Bounds on ground-state properties from bounds on energies

Example 1: hydrogen peroxide with its H3–O1–O2–H4 dihedral at 120°, in 6-31G

Hydrogen peroxide (H₂O₂, SMILES OO, with its heavy atoms numbered from the left), turned about its O1–O2 bond so that the dihedral H3–O1–O2–H4 is 120° (from 180°). Its nuclei are fixed at these points, in Å:
O1 −0.138 −0.697 −0.052
O2 0.138 0.697 −0.052
H3 0.625 −1.054 0.42
H4 −0.625 1.054 0.42
We keep 14 electrons in 20 localized RHF/6-31G orbitals, and freeze 4 core electrons. Filled in Hartree–Fock: 1 = sp(O1), 2 = p(O1), 3 = σ(O1–O2), 4 = σ(O1–H3), 5 = sp(O2), 6 = p(O2), 7 = σ(O2–H4). Empty: 8 = σ*(O1–O2), 9 = σ*(O1–H3), 10 = σ*(O2–H4). Outer (empty, and beyond the valence shells): 11–14 = s, px, py, pz on O1; 15–18 = s, px, py, pz on O2; 19 = s on H3; 20 = s on H4.

H is the Hamiltonian in these orbitals, defined by its integrals rounded to doubles, and E₀ is its lowest singlet energy, in this finite basis and not the continuum. Energies are in millihartree, measured from the Hartree–Fock energy, rounded to −150.70802 hartree. Hartree–Fock means the solution that our iterations reach, which need not be the lowest. Bounds are proved, rounding errors included, and other numbers are only computed. The bounds are rounded outwards, and the windows between them come from the printed numbers. A solve can stop short of its optimum, usually by under 0.1 millihartree, so two solves of the same program can differ slightly.

A lower bound L comes from a semidefinite program that writes H − L as a sum of squares, plus terms that vanish at this electron number and spin. The P, Q and G conditions supply the squares O†O in which O is a sum of terms a_p a_q (P), of terms a†_p a†_q (Q), or of terms a†_p a_q and a constant (G). The T2′ condition supplies (C + u)†(C + u) + (C + v)(C + v)†, whose three-body parts cancel. Here C is a sum of cubic terms a†_p a_q a_r, and u and v are sums of single annihilators. We use the doublet part of T2′, in which C has spin ½ and is a sum of terms E_pq a_r, where E_pq = a†_p↑ a_q↑ + a†_p↓ a_q↓. The dual program minimizes the energy over one- and two-electron density matrices that give the vanishing terms a zero mean and no allowed square a negative one. No real state need have these relaxed density matrices.

An upper bound comes from a trial state, for which we try two or more choices of orbitals and starting point, suggested by a rough solve with T2′, and keep the most promising. Apart from the bound, we compute the state's second-order perturbation correction, from a random sample of its terms if there are too many to sum. After the rough solve, each solve starts near the trial state's density matrices or from an earlier solution, so a relaxed value that hardly affects the lower bound can stay too close to the trial state's.

A selected-CI trial state of about 1 million determinants in localized orbitals gives E₀ ≤ −265.92, and second-order perturbation theory would lower its energy by 0.64. P, Q and G give E₀ ≥ −316.30, so the window between the bounds is 50.38 wide. Adding T2′ gives E₀ ≥ −267.96, a window of 2.04.

To bound the mean of an observable A, let E(λ) be the lowest singlet energy of H + λ(A − m), where m is the trial state's mean, rounded. Every lowest singlet of H has E(λ) ≤ E₀ + λ(⟨A⟩ − m), and E₀ ≤ U = −265.92. So a lower bound L on E(λ) gives ⟨A⟩ ≥ m − (U − L)/λ if λ > 0, and ⟨A⟩ ≤ m + (U − L)/|λ| if λ < 0.

If the window is W at λ = 0 and L falls by χλ²/2, the best |λ| is √(2W/χ), which bounds ⟨A⟩ to within √(2Wχ). We estimate χ as 2σ²/Δ, where σ² is the squared norm of (A − m)ψ and Δ is its mean excitation energy, both within the determinants of the trial state ψ. Each solve also gives the relaxed mean of A, and so that of H itself, which is L − λ(relaxed mean of A − m). At the best λ this equals U. So we raise |λ| if it lies below U, and lower |λ| if it lies above. For each sign we stop when it is near U, when the relaxed mean of A is nearly at the end of its range, or after four tries.

Observable 1 is the product S·S′ of the spins in the orbitals (σ(O2–H4) ± σ*(O2–H4))/√2, which lie mostly at the bond's two ends. Its mean is −0.375 in Hartree–Fock and m = −0.427 in the trial state. The relaxed density matrices give −0.438 with P, Q and G, and −0.427 with T2′. Here σ² = 0.14 and Δ = 2200, so χ ≈ 1.3×10⁻⁴.

With P, Q and G, W ≈ 50, so we start at |λ| = 880 and expect ±0.11.
λ | relaxed mean of A | E(λ) ≥ | ⟨A⟩ | relaxed mean of H − U
880 | −0.544 | −376.59 | ≥ m − 110.67/880 ≥ −0.553 | −8
−880 | −0.199 | −394.60 | ≤ m + 128.68/880 ≤ −0.280 | 72
−540 | −0.323 | −343.48 | ≤ m + 77.56/540 ≤ −0.283 | −21
−650 | −0.301 | −356.12 | ≤ m + 90.20/650 ≤ −0.288 | −8
So −0.553 ≤ ⟨A⟩ ≤ −0.288.

With T2′, W ≈ 2.0, so we start at |λ| = 180 and expect ±0.023.
λ | relaxed mean of A | E(λ) ≥ | ⟨A⟩ | relaxed mean of H − U
180 | −0.452 | −270.26 | ≥ m − 4.34/180 ≥ −0.452 | 0.2
−180 | −0.401 | −270.31 | ≤ m + 4.39/180 ≤ −0.402 | 0.3
So −0.452 ≤ ⟨A⟩ ≤ −0.402.

Observable 2 is the bond order, half the occupation of σ(O2–H4) minus half that of σ*(O2–H4). Its mean is 1.000 in Hartree–Fock and m = 0.974 in the trial state. The relaxed density matrices give 0.966 with P, Q and G, and 0.973 with T2′. Here σ² = 0.038 and Δ = 2400, so χ ≈ 3.2×10⁻⁵.

With P, Q and G, W ≈ 50, so we start at |λ| = 1800 and expect ±0.057.
λ | relaxed mean of A | E(λ) ≥ | ⟨A⟩ | relaxed mean of H − U
1800 | −0.821 | −2108.58 | ≥ m − 1842.66/1800 ≥ −0.050 | 1388
280 | 0.937 | −321.78 | ≥ m − 55.86/280 ≥ 0.774 | −46
600 | 0.650 | −359.61 | ≥ m − 93.69/600 ≥ 0.817 | 101
470 | 0.864 | −334.31 | ≥ m − 68.39/470 ≥ 0.828 | −17
−1800 | 0.992 | −334.62 | ≤ m + 68.70/1800 ≤ 1.013 | −36
−3700 | 0.996 | −372.74 | ≤ m + 106.82/3700 ≤ 1.003 | −25
−5500 | 0.9973 | −413.45 | ≤ m + 147.53/5500 ≤ 1.001 | −19
−7200 | 0.9981 | −453.73 | ≤ m + 187.81/7200 ≤ 1.001 | −14
So 0.828 ≤ ⟨A⟩ ≤ 1.001. The upper end is no news, as A ≤ 1 in any state.

With T2′, W ≈ 2.0, so we start at |λ| = 350 and expect ±0.011.
λ | relaxed mean of A | E(λ) ≥ | ⟨A⟩ | relaxed mean of H − U
350 | 0.9411 | −272.44 | ≥ m − 6.52/350 ≥ 0.955 | 5.0
180 | 0.963 | −268.98 | ≥ m − 3.06/180 ≥ 0.957 | −1.1
230 | 0.9583 | −269.64 | ≥ m − 3.72/230 ≥ 0.957 | −0.1
−350 | 0.9823 | −269.46 | ≤ m + 3.54/350 ≤ 0.985 | −0.6
−420 | 0.9835 | −270.08 | ≤ m + 4.16/420 ≤ 0.984 | −0.2
So 0.957 ≤ ⟨A⟩ ≤ 0.984.

Observable 3 is the occupation of σ(O1–O2). Its mean is 2.000 in Hartree–Fock and m = 1.936 in the trial state. The relaxed density matrices give 1.931 with P, Q and G, and 1.935 with T2′. Here σ² = 0.099 and Δ = 2000, so χ ≈ 9.9×10⁻⁵.

With P, Q and G, W ≈ 50, so we start at |λ| = 1000 and expect ±0.099.
λ | relaxed mean of A | E(λ) ≥ | ⟨A⟩ | relaxed mean of H − U
1000 | 0.195 | −1055.50 | ≥ m − 789.58/1000 ≥ 1.146 | 951
190 | 1.886 | −320.90 | ≥ m − 54.98/190 ≥ 1.646 | −45
390 | 1.730 | −343.03 | ≥ m − 77.11/390 ≥ 1.738 | 3
−1000 | 1.979 | −343.64 | ≤ m + 77.72/1000 ≤ 2.014 | −35
−1900 | 1.987 | −386.36 | ≤ m + 120.44/1900 ≤ 2.000 | −24
−2700 | 1.990 | −428.64 | ≤ m + 162.72/2700 ≤ 1.997 | −17
−3300 | 1.992 | −461.84 | ≤ m + 195.92/3300 ≤ 1.996 | −11
So 1.738 ≤ ⟨A⟩ ≤ 1.996.

With T2′, W ≈ 2.0, so we start at |λ| = 200 and expect ±0.020.
λ | relaxed mean of A | E(λ) ≥ | ⟨A⟩ | relaxed mean of H − U
200 | 1.893 | −271.72 | ≥ m − 5.80/200 ≥ 1.907 | 2.8
120 | 1.915 | −269.20 | ≥ m − 3.28/120 ≥ 1.908 | −0.8
140 | 1.910 | −269.67 | ≥ m − 3.75/140 ≥ 1.909 | −0.1
−200 | 1.954 | −269.85 | ≤ m + 3.93/200 ≤ 1.956 | −0.3
So 1.909 ≤ ⟨A⟩ ≤ 1.956.

Observable 4 is the net charge of H4, from intrinsic atomic orbitals (built on a minimal ANO-RCC basis), with any outer orbital counted on its own atom. Its mean is 0.363 in Hartree–Fock and m = 0.340 in the trial state. The relaxed density matrices give 0.328 with P, Q and G, and 0.339 with T2′. Here σ² = 0.38 and Δ = 1100, so χ ≈ 6.9×10⁻⁴.

With P, Q and G, W ≈ 50, so we start at |λ| = 380 and expect ±0.26.
λ | relaxed mean of A | E(λ) ≥ | ⟨A⟩ | relaxed mean of H − U
380 | −0.107 | −396.51 | ≥ m − 130.59/380 ≥ −0.004 | 39
280 | 0.031 | −358.77 | ≥ m − 92.85/280 ≥ 0.008 | −6
−380 | 0.592 | −366.15 | ≤ m + 100.23/380 ≤ 0.604 | −4
So 0.008 ≤ ⟨A⟩ ≤ 0.604.

With T2′, W ≈ 2.0, so we start at |λ| = 76 and expect ±0.053.
λ | relaxed mean of A | E(λ) ≥ | ⟨A⟩ | relaxed mean of H − U
76 | 0.271 | −270.58 | ≥ m − 4.66/76 ≥ 0.278 | 0.6
66 | 0.280 | −269.94 | ≥ m − 4.02/66 ≥ 0.279 | −0.1
−76 | 0.401 | −270.27 | ≤ m + 4.35/76 ≤ 0.398 | 0.3
So 0.279 ≤ ⟨A⟩ ≤ 0.398.

Observable 5 is the ionic weight, the sum of n↑n↓ over the orbitals (σ(O2–H4) ± σ*(O2–H4))/√2, which lie mostly at the bond's two ends. Its mean is 0.500 in Hartree–Fock and m = 0.425 in the trial state. The relaxed density matrices give 0.413 with P, Q and G, and 0.425 with T2′. Here σ² = 0.25 and Δ = 2200, so χ ≈ 2.3×10⁻⁴.

With P, Q and G, W ≈ 50, so we start at |λ| = 660 and expect ±0.15.
λ | relaxed mean of A | E(λ) ≥ | ⟨A⟩ | relaxed mean of H − U
660 | 0.267 | −375.22 | ≥ m − 109.30/660 ≥ 0.259 | −5
−660 | 1.030 | −413.24 | ≤ m + 147.32/660 ≤ 0.649 | 252
−250 | 0.523 | −326.53 | ≤ m + 60.61/250 ≤ 0.668 | −36
−370 | 0.562 | −340.63 | ≤ m + 74.71/370 ≤ 0.627 | −24
−430 | 0.584 | −349.48 | ≤ m + 83.56/430 ≤ 0.620 | −15
So 0.259 ≤ ⟨A⟩ ≤ 0.620.

With T2′, W ≈ 2.0, so we start at |λ| = 130 and expect ±0.030.
λ | relaxed mean of A | E(λ) ≥ | ⟨A⟩ | relaxed mean of H − U
130 | 0.392 | −270.13 | ≥ m − 4.21/130 ≥ 0.392 | 0.1
−130 | 0.458 | −270.08 | ≤ m + 4.16/130 ≤ 0.457 | 0.1
So 0.392 ≤ ⟨A⟩ ≤ 0.457.

Example 2: hydrogen peroxide with its O1–O2–H4 angle at 160°, in def2-SVP

The definitions and methods carry over from above, with every symbol now referring to this example.

Hydrogen peroxide (H₂O₂, SMILES OO, with its heavy atoms numbered from the left), with its O1–O2–H4 angle set to 160°. Its nuclei are fixed at these points, in Å:
O1 −0.343 0.668 0
O2 0.363 −0.566 0
H3 −1.263 0.374 0
H4 1.1 −1.189 0
We keep 14 electrons in 36 localized RHF/def2-SVP orbitals, and freeze 4 core electrons. Filled in Hartree–Fock: 1 = sp(O1), 2 = pz(O1), 3 = σ(O1–O2), 4 = σ(O1–H3), 5 = sp(O2), 6 = pz(O2), 7 = σ(O2–H4). Empty: 8 = σ*(O1–O2), 9 = σ*(O1–H3), 10 = σ*(O2–H4). Outer (empty, and beyond the valence shells): 11–19 = s, px, py, pz, dxy, dyz, dz², dxz, dx²−y² on O1; 20–28 = s, px, py, pz, dxy, dyz, dz², dxz, dx²−y² on O2; 29–32 = s, px, py, pz on H3; 33–36 = s, px, py, pz on H4.

Energies are in millihartree, measured from the Hartree–Fock energy, rounded to −150.56405 hartree.

A selected-CI trial state of about 1 million determinants in localized orbitals gives E₀ ≤ −399.71, and second-order perturbation theory would lower its energy by 6.1. P, Q and G give E₀ ≥ −510.81, so the window between the bounds is 111.10 wide. Adding T2′ gives E₀ ≥ −408.47, a window of 8.76.

Every lowest singlet of H has E(λ) ≤ E₀ + λ(⟨A⟩ − m), and E₀ ≤ U = −399.71.

Observable 1 is the number of electrons in the outer orbitals. Its mean is 0.000 in Hartree–Fock and m = 0.121 in the trial state. The relaxed density matrices give 0.174 with P, Q and G, and 0.131 with T2′. Here σ² = 0.20 and Δ = 4400, so χ ≈ 9.1×10⁻⁵.

With P, Q and G, W ≈ 110, so we start at |λ| = 1600 and expect ±0.14.
λ | relaxed mean of A | E(λ) ≥ | ⟨A⟩ | relaxed mean of H − U
1600 | 0.059 | −545.31 | ≥ m − 145.60/1600 ≥ 0.030 | −46
2100 | 0.047 | −579.53 | ≥ m − 179.82/2100 ≥ 0.035 | −24
2400 | 0.041 | −602.57 | ≥ m − 202.86/2400 ≥ 0.036 | −11
−1600 | 8.076 | −5132.51 | ≤ m + 4732.80/1600 ≤ 3.079 | 7995
−160 | 0.209 | −521.92 | ≤ m + 122.21/160 ≤ 0.885 | −108
−460 | 0.836 | −583.48 | ≤ m + 183.77/460 ≤ 0.521 | 145
−370 | 0.318 | −548.58 | ≤ m + 148.87/370 ≤ 0.524 | −76
So 0.036 ≤ ⟨A⟩ ≤ 0.521.

With T2′, W ≈ 8.8, so we start at |λ| = 440 and expect ±0.040.
λ | relaxed mean of A | E(λ) ≥ | ⟨A⟩ | relaxed mean of H − U
440 | 0.091 | −413.80 | ≥ m − 14.09/440 ≥ 0.088 | −0.9
−440 | 0.232 | −429.17 | ≤ m + 29.46/440 ≤ 0.188 | 19.4
−230 | 0.166 | −414.43 | ≤ m + 14.72/230 ≤ 0.185 | −4.4
−290 | 0.178 | −417.48 | ≤ m + 17.77/290 ≤ 0.183 | −1.2
So 0.088 ≤ ⟨A⟩ ≤ 0.183.

Observable 2 is the number of electrons in the orbitals that Hartree–Fock leaves empty. Its mean is 0.000 in Hartree–Fock and m = 0.238 in the trial state. The relaxed density matrices give 0.413 with P, Q and G, and 0.263 with T2′. Here σ² = 0.46 and Δ = 3400, so χ ≈ 2.7×10⁻⁴.

With P, Q and G, W ≈ 110, so we start at |λ| = 900 and expect ±0.24.
λ | relaxed mean of A | E(λ) ≥ | ⟨A⟩ | relaxed mean of H − U
900 | 0.117 | −544.90 | ≥ m − 145.19/900 ≥ 0.076 | −36
1100 | 0.101 | −570.82 | ≥ m − 171.11/1100 ≥ 0.082 | −20
−900 | 6.166 | −3484.17 | ≤ m + 3084.46/900 ≤ 3.666 | 2251
−170 | 1.816 | −626.19 | ≤ m + 226.48/170 ≤ 1.571 | 42
−140 | 1.434 | −584.47 | ≤ m + 184.76/140 ≤ 1.558 | −17
So 0.082 ≤ ⟨A⟩ ≤ 1.558.

With T2′, W ≈ 8.8, so we start at |λ| = 260 and expect ±0.069.
λ | relaxed mean of A | E(λ) ≥ | ⟨A⟩ | relaxed mean of H − U
260 | 0.174 | −415.45 | ≥ m − 15.74/260 ≥ 0.177 | 0.9
−260 | 2.240 | −641.74 | ≤ m + 242.03/260 ≤ 1.169 | 278.5
−38 | 0.291 | −409.90 | ≤ m + 10.19/38 ≤ 0.507 | −8.2
−89 | 0.369 | −414.22 | ≤ m + 14.51/89 ≤ 0.402 | −2.9
−110 | 0.459 | −417.73 | ≤ m + 18.02/110 ≤ 0.402 | 6.3
So 0.177 ≤ ⟨A⟩ ≤ 0.402.

Observable 3 is the dipole moment along x, in atomic units, with the nuclei and any core included. Its mean is −0.208 in Hartree–Fock and m = −0.140 in the trial state. The relaxed density matrices give −0.134 with P, Q and G, and −0.137 with T2′. Here σ² = 5.2 and Δ = 1500, so χ ≈ 0.0069.

With P, Q and G, W ≈ 110, so we start at |λ| = 180 and expect ±1.2.
λ | relaxed mean of A | E(λ) ≥ | ⟨A⟩ | relaxed mean of H − U
180 | −4.139 | −825.30 | ≥ m − 425.59/180 ≥ −2.505 | 294
88 | −1.530 | −564.23 | ≥ m − 164.52/88 ≥ −2.010 | −42
110 | −2.265 | −602.33 | ≥ m − 202.62/110 ≥ −1.982 | 31
100 | −1.890 | −583.04 | ≥ m − 183.33/100 ≥ −1.974 | −8
−180 | 4.820 | −920.17 | ≤ m + 520.46/180 ≤ 2.752 | 372
−80 | 1.374 | −559.30 | ≤ m + 159.59/80 ≤ 1.855 | −38
−96 | 2.289 | −590.25 | ≤ m + 190.54/96 ≤ 1.845 | 43
−88 | 1.774 | −573.01 | ≤ m + 173.30/88 ≤ 1.830 | −5
So −1.974 ≤ ⟨A⟩ ≤ 1.830.

With T2′, W ≈ 8.8, so we start at |λ| = 51 and expect ±0.35.
λ | relaxed mean of A | E(λ) ≥ | ⟨A⟩ | relaxed mean of H − U
51 | −0.740 | −423.56 | ≥ m − 23.85/51 ≥ −0.608 | 6.8
37 | −0.571 | −416.35 | ≥ m − 16.64/37 ≥ −0.590 | −0.7
−51 | 0.479 | −424.04 | ≤ m + 24.33/51 ≤ 0.338 | 7.2
−37 | 0.302 | −416.64 | ≤ m + 16.93/37 ≤ 0.318 | −0.6
So −0.590 ≤ ⟨A⟩ ≤ 0.318.

Observable 4 is the bond order, half the occupation of σ(O1–O2) minus half that of σ*(O1–O2). Its mean is 1.000 in Hartree–Fock and m = 0.932 in the trial state. The relaxed density matrices give 0.890 with P, Q and G, and 0.926 with T2′. Here σ² = 0.090 and Δ = 2000, so χ ≈ 9.0×10⁻⁵.

With P, Q and G, W ≈ 110, so we start at |λ| = 1600 and expect ±0.14.
λ | relaxed mean of A | E(λ) ≥ | ⟨A⟩ | relaxed mean of H − U
1600 | −0.851 | −2270.53 | ≥ m − 1870.82/1600 ≥ −0.238 | 982
450 | 0.288 | −623.33 | ≥ m − 223.62/450 ≥ 0.435 | 66
350 | 0.521 | −570.69 | ≥ m − 170.98/350 ≥ 0.443 | −27
380 | 0.452 | −584.05 | ≥ m − 184.34/380 ≥ 0.446 | −2
−1600 | 0.978 | −550.76 | ≤ m + 151.05/1600 ≤ 1.027 | −77
−3100 | 0.987 | −627.10 | ≤ m + 227.39/3100 ≤ 1.006 | −57
−4600 | 0.990 | −712.22 | ≤ m + 312.51/4600 ≤ 1.000 | −46
−6000 | 0.993 | −795.71 | ≤ m + 396.00/6000 ≤ 0.998 | −30
So 0.446 ≤ ⟨A⟩ ≤ 0.998.

With T2′, W ≈ 8.8, so we start at |λ| = 440 and expect ±0.040.
λ | relaxed mean of A | E(λ) ≥ | ⟨A⟩ | relaxed mean of H − U
440 | 0.305 | −476.61 | ≥ m − 76.90/440 ≥ 0.757 | 199.0
77 | 0.911 | −409.47 | ≥ m − 9.76/77 ≥ 0.805 | −8.1
170 | 0.880 | −412.66 | ≥ m − 12.95/170 ≥ 0.855 | −4.1
210 | 0.858 | −415.12 | ≥ m − 15.41/210 ≥ 0.858 | 0.1
−440 | 0.960 | −414.85 | ≤ m + 15.14/440 ≤ 0.967 | −2.8
−560 | 0.964 | −418.42 | ≤ m + 18.71/560 ≤ 0.966 | −0.8
So 0.858 ≤ ⟨A⟩ ≤ 0.966.

Observable 5 is the ionic weight, the sum of n↑n↓ over the orbitals (σ(O1–O2) ± σ*(O1–O2))/√2, which lie mostly at the bond's two ends. Its mean is 0.500 in Hartree–Fock and m = 0.395 in the trial state. The relaxed density matrices give 0.427 with P, Q and G, and 0.398 with T2′. Here σ² = 0.25 and Δ = 1700, so χ ≈ 2.9×10⁻⁴.

With P, Q and G, W ≈ 110, so we start at |λ| = 870 and expect ±0.25.
λ | relaxed mean of A | E(λ) ≥ | ⟨A⟩ | relaxed mean of H − U
870 | 0.152 | −635.18 | ≥ m − 235.47/870 ≥ 0.124 | −24
990 | 0.136 | −665.31 | ≥ m − 265.60/990 ≥ 0.126 | −9
−870 | 1.901 | −1448.39 | ≤ m + 1048.68/870 ≤ 1.601 | 262
−440 | 1.779 | −819.14 | ≤ m + 419.43/440 ≤ 1.349 | 190
−250 | 1.255 | −589.00 | ≤ m + 189.29/250 ≤ 1.153 | 26
So 0.126 ≤ ⟨A⟩ ≤ 1.153.

With T2′, W ≈ 8.8, so we start at |λ| = 250 and expect ±0.071.
λ | relaxed mean of A | E(λ) ≥ | ⟨A⟩ | relaxed mean of H − U
250 | 0.310 | −419.31 | ≥ m − 19.60/250 ≥ 0.316 | 1.6
−250 | 1.346 | −448.02 | ≤ m + 48.31/250 ≤ 0.589 | 189.4
−45 | 0.418 | −409.03 | ≤ m + 9.32/45 ≤ 0.603 | −8.3
−100 | 0.450 | −411.11 | ≤ m + 11.40/100 ≤ 0.509 | −5.9
−130 | 0.474 | −413.06 | ≤ m + 13.35/130 ≤ 0.498 | −3.1
So 0.316 ≤ ⟨A⟩ ≤ 0.498.

Observable 6 is the net charge of H4, from intrinsic atomic orbitals (built on a minimal ANO-RCC basis), with any outer orbital counted on its own atom. Its mean is 0.417 in Hartree–Fock and m = 0.392 in the trial state. The relaxed density matrices give 0.364 with P, Q and G, and 0.388 with T2′. Here σ² = 0.37 and Δ = 1200, so χ ≈ 6.2×10⁻⁴.

With P, Q and G, W ≈ 110, so we start at |λ| = 600 and expect ±0.37.
λ | relaxed mean of A | E(λ) ≥ | ⟨A⟩ | relaxed mean of H − U
600 | −0.717 | −798.61 | ≥ m − 398.90/600 ≥ −0.273 | 266
300 | −0.009 | −568.33 | ≥ m − 168.62/300 ≥ −0.171 | −48
370 | −0.171 | −601.81 | ≥ m − 202.10/370 ≥ −0.155 | 6
−600 | 0.724 | −618.57 | ≤ m + 218.86/600 ≤ 0.757 | −20
So −0.155 ≤ ⟨A⟩ ≤ 0.757.

With T2′, W ≈ 8.8, so we start at |λ| = 170 and expect ±0.10.
λ | relaxed mean of A | E(λ) ≥ | ⟨A⟩ | relaxed mean of H − U
170 | 0.231 | −422.10 | ≥ m − 22.39/170 ≥ 0.260 | 5.0
130 | 0.271 | −416.45 | ≥ m − 16.74/130 ≥ 0.263 | −1.0
−170 | 0.516 | −419.07 | ≤ m + 19.36/170 ≤ 0.506 | 1.7
So 0.263 ≤ ⟨A⟩ ≤ 0.506.